A sum of squares for eight Pauli strings on three qubits

Each site has a spin ½ with Pauli matrices X, Y, Z, and a string is a product of these. Enclose the lowest eigenvalue E₀ of
  (a) H = X₃ + 2X₁Z₂ − 2Z₁Y₃ − 3Y₂X₃ − X₂Z₃ + X₂Y₃ + 2Z₂Y₃ + 2Y₁Z₂X₃
  (b) H = −X₃ + 2X₁Z₂ − 3Z₁Y₃ + Y₂X₃ + 2X₂Z₃ + 3X₂Y₃ + 4Z₂Y₃ − 3Y₁Z₂X₃

Bounds are rounded outwards (lower ones down, upper ones up). Unless stated otherwise, percentages come from the rounded numbers as printed.

(a) Giving each term its own lowest eigenvalue, E₀ ≥ −14. The aim is to write the energy as a constant plus squares A†A, whose means cannot be negative. In A†A, two strings with real coefficients leave a cross term only if they commute, and a relative factor i reverses that. Take
  A₁ = 3Y₂X₃ − 2X₁ − 3iY₂ − 6iX₃ + 3iZ₂Y₃ + 10Z₂Z₃
    A₁†A₁ = 167 − 12X₁Y₂X₃ + 60X₃ − 60X₂Z₃ + 60X₂Y₃ − 40X₁Z₂Z₃ + 36Y₂X₃ + 120Z₂Y₃
  A₂ = 8 + 3X₁Z₂ − 3Z₁Y₃ − 5Y₂X₃ + 3Y₁Z₂X₃
    A₂² = 116 + 48X₁Z₂ − 48Z₁Y₃ − 80Y₂X₃ + 48Y₁Z₂X₃ + 18X₁Z₂Z₃
Let W = 2A₁†A₁ + 5A₂², and compare it with the energy term by term:
operator | coefficient in W | in 120H
X₃ | 2·60 = 120 | 120
X₁Z₂ | 5·48 = 240 | 240
Z₁Y₃ | 5·(−48) = −240 | −240
Y₂X₃ | 2·36 + 5·(−80) = −328 | −360
X₂Z₃ | 2·(−60) = −120 | −120
X₂Y₃ | 2·60 = 120 | 120
Z₂Y₃ | 2·120 = 240 | 240
Y₁Z₂X₃ | 5·48 = 240 | 240
X₁Y₂X₃ | 2·(−12) = −24 | 0
X₁Z₂Z₃ | 2·(−40) + 5·18 = 10 | 0
1 | 2·167 + 5·116 = 914 | 0
So 120H = W − 914 − 32Y₂X₃ + 24X₁Y₂X₃ − 10X₁Z₂Z₃. As ⟨W⟩ ≥ 0 and no string's mean exceeds 1 in size, E₀ ≥ (−914 − 32 − 24 − 10)/120 = −49/6 ≥ −8.1667.

For an upper bound, take the state (unnormalized, with Z = 1 on ↑):
  (1 − 2i)|↑↑↑⟩ − 7|↑↑↓⟩ + (−1 − 6i)|↑↓↑⟩ + (6 + i)|↑↓↓⟩ + (−2 + 6i)|↓↑↑⟩ + 6|↓↑↓⟩ + (−1 + 4i)|↓↓↑⟩ + (1 − i)|↓↓↓⟩ on sites 1, 2 and 3, with ⟨X₃⟩ = −72/223, ⟨X₁Z₂⟩ = −76/223, ⟨Z₁Y₃⟩ = 120/223, ⟨X₂Y₃⟩ = −114/223, ⟨X₂Z₃⟩ = 146/223, ⟨Y₂X₃⟩ = 150/223, ⟨Z₂Y₃⟩ = −164/223, ⟨Y₁Z₂X₃⟩ = −124/223
This gives ⟨H⟩ = −72/223 + 2·(−76/223) − 2·(120/223) − 3·(150/223) − 146/223 − 114/223 + 2·(−164/223) + 2·(−124/223) = −1750/223 ≤ −7.8475.

Hence −8.1667 ≤ E₀ ≤ −7.8475, a gap of 4.1% of the trial energy's depth below the spectrum's mean (at 0). Numerically (uncertified) E₀ ≈ −7.8900, so the lower bound has 87% of the slack. Of the unrounded lower bound's slack in the ground state, in shares rounded to add up, the squares in turn hold 24%, 26%, and the leftover terms 50%.

(b) Term by term, E₀ ≥ −19. Take
  A₁ = 2X₂Z₃ + 10Y₁Z₂X₃ + X₁ + 8iY₁Z₃ + 3Z₁Z₂ − 2Y₁Z₂ − 6Y₁Y₂Z₃
    A₁†A₁ = 218 + 40Y₁Y₂Y₃ + 40X₁X₂Z₃ + 160Z₂Y₃ − 40X₃ + 120X₂Y₃ − 16Z₁Z₃ + 48X₁Z₂Z₃
  A₂ = 6X₂Y₃ + 2iX₃ − 2iX₁Y₂Y₃ − 3Z₁X₂ + 2Z₁Z₂ + Z₂Z₃ + 3Y₁Y₂Z₃
    A₂†A₂ = 67 + 24X₂Z₃ + 24X₁Z₂ − 36Z₁Y₃ + 12Y₂X₃ − 36Y₁Z₂X₃ − 4Z₂Y₃ − 12Y₁Y₂Y₃ − 18X₁Z₂Z₃ + 4Z₁Z₃ − 12X₁X₂Z₃
Let W = 3A₁†A₁ + 10A₂†A₂:
operator | in W | in 120H
X₃ | 3·(−40) = −120 | −120
X₁Z₂ | 10·24 = 240 | 240
Z₁Y₃ | 10·(−36) = −360 | −360
Y₂X₃ | 10·12 = 120 | 120
X₂Z₃ | 10·24 = 240 | 240
X₂Y₃ | 3·120 = 360 | 360
Z₂Y₃ | 3·160 + 10·(−4) = 440 | 480
Y₁Z₂X₃ | 10·(−36) = −360 | −360
Y₁Y₂Y₃ | 3·40 + 10·(−12) = 0 | 0
X₁X₂Z₃ | 3·40 + 10·(−12) = 0 | 0
Z₁Z₃ | 3·(−16) + 10·4 = −8 | 0
X₁Z₂Z₃ | 3·48 + 10·(−18) = −36 | 0
1 | 3·218 + 10·67 = 1324 | 0
So 120H = W − 1324 + 40Z₂Y₃ + 8Z₁Z₃ + 36X₁Z₂Z₃. Thus E₀ ≥ (−1324 − 40 − 8 − 36)/120 = −176/15 ≥ −11.7334.

For an upper bound, take the state:
  (1 + 7i)|↑↑↑⟩ + i|↑↑↓⟩ − 7i|↑↓↑⟩ + (7 − i)|↑↓↓⟩ + (−1 − 6i)|↓↑↑⟩ − 7|↓↑↓⟩ + (−1 − 3i)|↓↓↑⟩ − 4|↓↓↓⟩ on sites 1, 2 and 3, with ⟨X₃⟩ = 25/131, ⟨X₁Z₂⟩ = −36/131, ⟨Z₁Y₃⟩ = 104/131, ⟨X₂Y₃⟩ = −95/131, ⟨X₂Z₃⟩ = −57/131, ⟨Y₂X₃⟩ = −53/131, ⟨Z₂Y₃⟩ = −78/131, ⟨Y₁Z₂X₃⟩ = 100/131
This gives ⟨H⟩ = −25/131 + 2·(−36/131) − 3·(104/131) − 53/131 + 2·(−57/131) + 3·(−95/131) + 4·(−78/131) − 3·(100/131) = −1473/131 ≤ −11.2442.

Hence −11.7334 ≤ E₀ ≤ −11.2442, a gap of 4.4% of the trial energy's depth below the spectrum's mean (at 0). Numerically E₀ ≈ −11.2984, so the lower bound has 89% of the slack. The squares hold 10%, 22%, and the leftover terms 68%.